The magnetization curve of a spin-½ Heisenberg strip with four sites, one triangle and one pentagon per cell

Each cell n ∈ ℤ has spins aₙ, bₙ, cₙ and dₙ of length ½ (ħ = 1), and

H = H₀ − h Sᶻ_total, with H₀ = Σₙ [aₙ·bₙ + dₙ·aₙ₊₁ + 0.5 (aₙ·cₙ + cₙ·aₙ₊₁) + bₙ·dₙ + cₙ·cₙ₊₁].

Bound M, the ground state's Sᶻ per cell, for h ≥ 0.

Bounds on energies, M and h are rounded outwards (lower ones down, upper ones up). Widths come from the printed bounds.

Let e(h) be the ground-state energy per cell. At h = 1.8, the translates of

K = a₂·b₂ + d₁·a₂ + 0.5 a₂·c₂ + 0.5 c₁·a₂ + b₁·d₁ + c₁·c₂ − 1.8 aᶻ₂ − 0.9 bᶻ₁ − 0.9 bᶻ₂ − 0.9 cᶻ₁ − 0.9 cᶻ₂ − 1.8 dᶻ₁

add up to H. The lowest sectors of K begin at −2.570 for total Sᶻ = 0 (20 states), −(47 + √101)/20 ≈ −2.8525 for 1 (15), −2.757 for 2 (6) and −2.35 for 3 (1). So e(1.8) ≥ −2.853.

Below, L ≤ e comes in the same way from clusters of up to eleven spins, with optimized weights. These are separate certificates, which are not printed, and L(1.8) = −2.721 improves on the bound from K. A matrix-product state with ⟨H₀⟩ ≤ ε and magnetization m (both rounded safely) gives e ≤ U = ε − hm, rounded up. Reversing all spins shows that M ≥ 0 for h > 0. A ground state at h is a trial state at h′, so (h′ − h)M ≤ U(h) − L(h′), and the best h′ on each side gives the last column. A cluster certificate proves M = 2 for h > 2.501.

h | ε | m | U | L | proved M
0 | −1.7851 | 0 | −1.7851 | −1.886 | within ±0.30
0.2 | −1.776 | 0.0901 | −1.794 | −1.892 | 0 to 0.41
0.4 | −1.748 | 0.1831 | −1.8212 | −1.917 | 0 to 0.52
0.6 | −1.6984 | 0.2821 | −1.8676 | −1.964 | 0 to 0.63
0.8 | −1.6225 | 0.3903 | −1.9347 | −2.036 | 0.07 to 0.74
1 | −1.5026 | 0.5226 | −2.0252 | −2.133 | 0.18 to 0.86
1.2 | −1.3313 | 0.6831 | −2.151 | −2.245 | 0.31 to 0.95
1.4 | −1.2574 | 0.7397 | −2.2929 | −2.378 | 0.42 to 1.08
1.6 | −0.9904 | 0.9136 | −2.4521 | −2.536 | 0.53 to 1.25
1.8 | −0.8503 | 1 | −2.6503 | −2.721 | 0.68 to 1.50
2 | −0.2177 | 1.3333 | −2.8843 | −2.949 | 0.87 to 1.75
2.2 | 0.6607 | 1.7547 | −3.1996 | −3.25001 | 1.25 to 1.88
2.4 | 0.888 | 1.8532 | −3.5596 | −3.584 | 1.54 to 1.96
2.6 | 1.25 | 2 | −3.95 | −3.95 | 2

The trial magnetization rises at every step of this grid until it saturates.

At h = 1.2, the rows 0.6 and 1.8 give (−1.964 + 2.151)/0.6 ≤ M ≤ (−2.151 + 2.721)/0.6. That interval depends on the cluster (a run of sites in the order a₁, b₁, c₁, d₁, a₂, …) as follows.

best of up to three clusters of each length, by the sum of both L | L(0.6) | L(1.8) | M(1.2) | width, as a part of saturation | time
b₁…c₂ | −2.389 | −2.853 | 0 to 1.17 | 59% | 0.05 s
a₁…c₂ | −2.234 | −2.822 | 0 to 1.12 | 56% | 0.2 s
a₁…d₂ | −2.194 | −2.801 | 0 to 1.09 | 55% | 0.2 s
c₁…c₃ | −1.985 | −2.729 | 0.27 to 0.97 | 35% | 0.4 s
b₁…c₃ | −1.983 | −2.722 | 0.28 to 0.96 | 34% | 1 s
first table (up to 11 spins) | −1.964 | −2.721 | 0.31 to 0.95 | 32% | 1 s

The rounded table can't prove an exactly flat plateau, but it limits how wide one can be. A state of magnetization M has ⟨H₀⟩ ≥ L + hM for every row of the first table. To be a ground state it must lie at or below every trial energy, which is possible only between the fields listed here for chosen values of M.

M | ⟨H₀⟩ ≥ | lowest h | highest h
0 | −1.886 | 0 | (−1.6984 + 1.886)/0.2821 ≤ 0.67
1 | −0.921 | (−0.921 + 1.3313)/(1 − 0.6831) ≥ 1.29 | (0.6607 + 0.921)/(1.7547 − 1) ≤ 2.10